Three-index conditions on a few orbitals: septet Fe₂, (14e, 10o)

The bond length is set to 2.02 Å. H is the Coulomb Hamiltonian of 14 electrons in the 10 natural orbitals of a ⁷Au CASSCF/def2-SVP solution, with 19 inner orbitals (6 ag, 2 b₂g, 2 b₃g, 5 b₁u, 2 b₂u, 2 b₃u) kept full. This finite model is defined by its integrals in double precision, and its lower bounds say nothing about the continuum.

Orbitals (D2h labels; main atomic weights):
1 (ag): σ; Fe 3d 100%
2 (ag): δ; Fe 3d 100%
3 (b₂u), 4 (b₃u): π; Fe 3d 99%
5 (b₁u): δ*; Fe 3d 100%
6 (b₂g), 7 (b₃g): π*; Fe 3d 100%
8 (b₁u): σ*; Fe 3d 100%
9 (au): δ*; Fe 3d 100%
10 (b₁g): δ; Fe 3d 100%

The determinant Φ with occupations |2222111111⟩ and unpaired spins up lies at −2523.9483 hartree. E is H's lowest septet eigenvalue, in millihartree (mEh) from there, and −E will be called the correlation energy. On which orbitals must T1 and T2′ be imposed to mend the DQG lower bound?

Energy bounds are rounded outwards (lower ones down, upper ones up). The gaps and percentages that follow come from the printed numbers.

⟨H⟩ is linear in the one- and two-electron density matrices (the moments), so its minimum under conditions that every state obeys is a lower bound, here certified in interval arithmetic. The minimizing moments are called the optimum. With annihilators a, occupations n = a†a and their total N, ⟨B†B⟩ ≥ 0 for any linear combination B of monomials aa (D), a†a† (Q) or a†a (G). For aaa (T1) or a†aa (T2), the three-electron terms cancel in ⟨B†B + BB†⟩ ≥ 0. T2′ is ⟨B†B + CC†⟩ ≥ 0, where C is of type a†aa and B adds single annihilators to it. With S_z = S = 3, the sum rules are ⟨X(N↑ − 10)⟩ = ⟨X(N↓ − 4)⟩ = ⟨XS₊⟩ = 0 for X = 1 or a†a.

Full CI (26 ⁷Au functions) gives a state Ψ with the leading weights |2222111111⟩ 0.539, |1111222211⟩ 0.119, |2121221111⟩ 0.058, |2112212111⟩ 0.058, |1221121211⟩ 0.041, |1212112211⟩ 0.041 and occupations 1.713, 1.710, 1.699, 1.699, 1.324, 1.277, 1.277, 1.257, 1.025, 1.017. With such a weight, Φ may lie well above the Hartree–Fock determinant, which would make relative gaps look smaller. Another septet lies only about 4.0 mEh higher, so an optimum may resemble a mixture of states more than Ψ. Ψ proves E ≤ −363.84 and is numerically exact, so a lower bound's gap to that is its own slack. DQG gives E ≥ −380.14 in 1 s, a gap of 16.30 mEh, or 4.5% of the correlation energy.

Restricted to k orbitals, T1 and T2′ are matrices with one row for each operator, or C(2k,3) + 2k C(2k,2) + 2k rows. The DQG optimum, with (uncertified) occupations 1.746, 1.532, 1.730, 1.730, 1.193, 1.236, 1.236, 1.241, 1.109, 1.248, violates them by over 10⁻⁵ on 0 of the 45 pairs, 13 of the 120 triples and 73 of the 210 quadruples of orbitals. An eigenvalue is the least value of a condition's mean square over B with coefficients of norm 1. Each line below adds the conditions on one of the most violated sets to DQG, or on all sets of a size at once, as separate matrices.
orbitals | rows | lowest eigenvalue | E ≥ | DQG gap closed
{1,5,8} | 116 | −0.021 | −380.09 | 0.3%
{1,8,9} | 116 | −0.017 | −380.08 | 0.4%
{1,3,8} | 116 | −0.011 | −380.13 | 0.1%
{1,3,5,8} | 288 | −0.034 | −380.06 | 0.5%
{1,4,5,8} | 288 | −0.034 | −380.06 | 0.5%
{1,3,6,9} | 288 | −0.031 | −380.10 | 0.2%
{1,4,7,9} | 288 | −0.031 | −380.10 | 0.2%
all pairs | 1440 | – | −380.14 | 0%

Now grow the best of those quadruples, 1 [σ], 4 [π], 5 [δ*] and 8 [σ*], by adding each time the orbital that exposes the lowest eigenvalue. The DQG optimum violates T1 on the set. For B = a₈↓a₅↓a₁↓ (braces are anticommutators), {B†, B} = n₁↓n₅↓n₈↓ + (1−n₁↓)(1−n₅↓)(1−n₈↓) = 1 − n₁↓ − n₅↓ − n₈↓ + n₁↓n₅↓ + n₁↓n₈↓ + n₅↓n₈↓ has the mean 0.010 in Ψ, but −0.021 in that optimum.
The DQG optimum violates T2′ on the set. For B = a†₄↓a₈↓a₁↓, {B†, B} = n₁↓(1−n₄↓)n₈↓ + (1−n₁↓)n₄↓(1−n₈↓) = n₄↓ − n₁↓n₄↓ + n₁↓n₈↓ − n₄↓n₈↓ has the mean 0.053 in Ψ, but −0.011 in that optimum. With 288 rows on {1,4,5,8} (1.1 s), E ≥ −380.06: 0.5% of the DQG gap is closed.

Adding orbital 2, 3, 6, 7, 9 or 10 would expose an eigenvalue of −0.014, −0.015, −0.039, −0.015, −0.020 or about 0, so 6 [π*] is next. The previous optimum violates T1 on the enlarged set. Take B₁ = a₈↓a₅↓a₄↓ and B₂ = a₈↓a₆↓a₁↓.
rounded mean of | Ψ | optimum
{B₁†, B₁} = n₄↓n₅↓n₈↓ + (1−n₄↓)(1−n₅↓)(1−n₈↓) = 1 − n₄↓ − n₅↓ − n₈↓ + n₄↓n₅↓ + n₄↓n₈↓ + n₅↓n₈↓ | 0.017 | 0.053
{B₂†, B₂} = n₁↓n₆↓n₈↓ + (1−n₁↓)(1−n₆↓)(1−n₈↓) | 0.053 | 0.022
{B₁†, B₂} = [n₈↓ + (1−n₈↓)]a†₄↓a†₅↓a₆↓a₁↓ = a†₄↓a†₅↓a₆↓a₁↓ | 0.023 | 0.046
In the last column the cross term's size exceeds the Cauchy–Schwarz limit √(0.053×0.022) = 0.034. For B = B₁ − B₂, ⟨B†B + BB†⟩ = 0.053 + 0.022 − 2×0.046 = −0.017, against 0.024 in Ψ.
The previous optimum violates T2′ on the enlarged set. Take B₁ = a†₆↓a₈↓a₅↓ and B₂ = a†₄↓a₈↓a₁↓.
rounded mean of | Ψ | optimum
{B₁†, B₁} = n₅↓(1−n₆↓)n₈↓ + (1−n₅↓)n₆↓(1−n₈↓) = n₆↓ − n₅↓n₆↓ + n₅↓n₈↓ − n₆↓n₈↓ | 0.026 | 0.023
{B₂†, B₂} = n₁↓(1−n₄↓)n₈↓ + (1−n₁↓)n₄↓(1−n₈↓) | 0.053 | 0.017
{B₁†, B₂} = [n₈↓ + (1−n₈↓)]a†₄↓a†₅↓a₆↓a₁↓ = a†₄↓a†₅↓a₆↓a₁↓ | 0.023 | 0.046
In the last column the cross term's size exceeds the Cauchy–Schwarz limit √(0.023×0.017) = 0.020. For B = B₁ − B₂, ⟨B†B + BB†⟩ = 0.023 + 0.017 − 2×0.046 = −0.052, against 0.033 in Ψ. With 580 rows on {1,4,5,6,8} (1.2 s), E ≥ −379.67: 2.9% of the DQG gap is closed.

Adding orbital 2, 3, 7, 9 or 10 would expose an eigenvalue of −0.052, −0.012, −0.017, −0.014 or −0.0033, so 2 [δ] is next. The previous optimum violates T1 on the enlarged set. Take B₁ = a₆↓a₄↓a₁↓ and B₂ = a₆↓a₄↓a₂↓.
rounded mean of | Ψ | optimum
{B₁†, B₁} = n₁↓n₄↓n₆↓ + (1−n₁↓)(1−n₄↓)(1−n₆↓) = 1 − n₁↓ − n₄↓ − n₆↓ + n₁↓n₄↓ + n₁↓n₆↓ + n₄↓n₆↓ | 0.017 | 0.014
{B₂†, B₂} = n₂↓n₄↓n₆↓ + (1−n₂↓)(1−n₄↓)(1−n₆↓) | 0.008 | 0.007
{B₁†, B₂} = [n₄↓n₆↓ − (1−n₄↓)(1−n₆↓)]a†₁↓a₂↓ = −(1 − n₄↓ − n₆↓)a†₁↓a₂↓ | 0.000 | 0.024
In the last column the cross term's size exceeds the Cauchy–Schwarz limit √(0.014×0.007) = 0.010. For B = B₁ − B₂, ⟨B†B + BB†⟩ = 0.014 + 0.007 − 2×0.024 = −0.027, against 0.025 in Ψ.
The previous optimum violates T2′ on the enlarged set. Take B₁ = n₆↓a₈↓ and B₂ = a†₂↓a₈↓a₁↓.
rounded mean of | Ψ | optimum
{B₁†, B₁} = n₆↓n₈↓ + n₆↓(1−n₈↓) = n₆↓ | 0.277 | 0.237
{B₂†, B₂} = n₁↓(1−n₂↓)n₈↓ + (1−n₁↓)n₂↓(1−n₈↓) | 0.098 | 0.006
{B₁†, B₂} = −[n₆↓n₈↓ + n₆↓(1−n₈↓)]a†₂↓a₁↓ = −n₆↓a†₂↓a₁↓ | −0.067 | −0.060
In the last column the cross term's size exceeds the Cauchy–Schwarz limit √(0.237×0.006) = 0.038. For B = B₁ + 3B₂, ⟨B†B + BB†⟩ = 0.237 + 9×0.006 − 6×0.060 = −0.069, against 0.757 in Ψ. With 1,024 rows on {1,2,4,5,6,8} (1.6 s), E ≥ −379.39: 4.6% of the DQG gap is closed.

Adding orbital 3, 7, 9 or 10 would expose an eigenvalue of −0.029, −0.037, −0.022 or −0.011, so 7 [π*] is next. With 1,652 rows on {1,2,4,5,6,7,8} (1.8 s), E ≥ −379.04: 6.7% of the DQG gap is closed.

Adding orbital 3, 9 or 10 would expose an eigenvalue of −0.074, −0.061 or −0.061, so 3 [π] is next. With 2,496 rows on {1,2,3,4,5,6,7,8} (2.4 s), E ≥ −377.18: 18% of the DQG gap is closed.

Adding orbital 9 or 10 would expose an eigenvalue of −0.096 or −0.087, so 9 [δ*] is next. With 3,588 rows on {1,2,3,4,5,6,7,8,9} (3.0 s), E ≥ −373.65: 40% of the DQG gap is closed.

Orbital 10 [δ] comes last. With 4,960 rows on {1,2,3,4,5,6,7,8,9,10} (5.6 s), E ≥ −366.02: 87% of the DQG gap is closed, and 2.18 mEh (0.60% of the correlation energy) is left.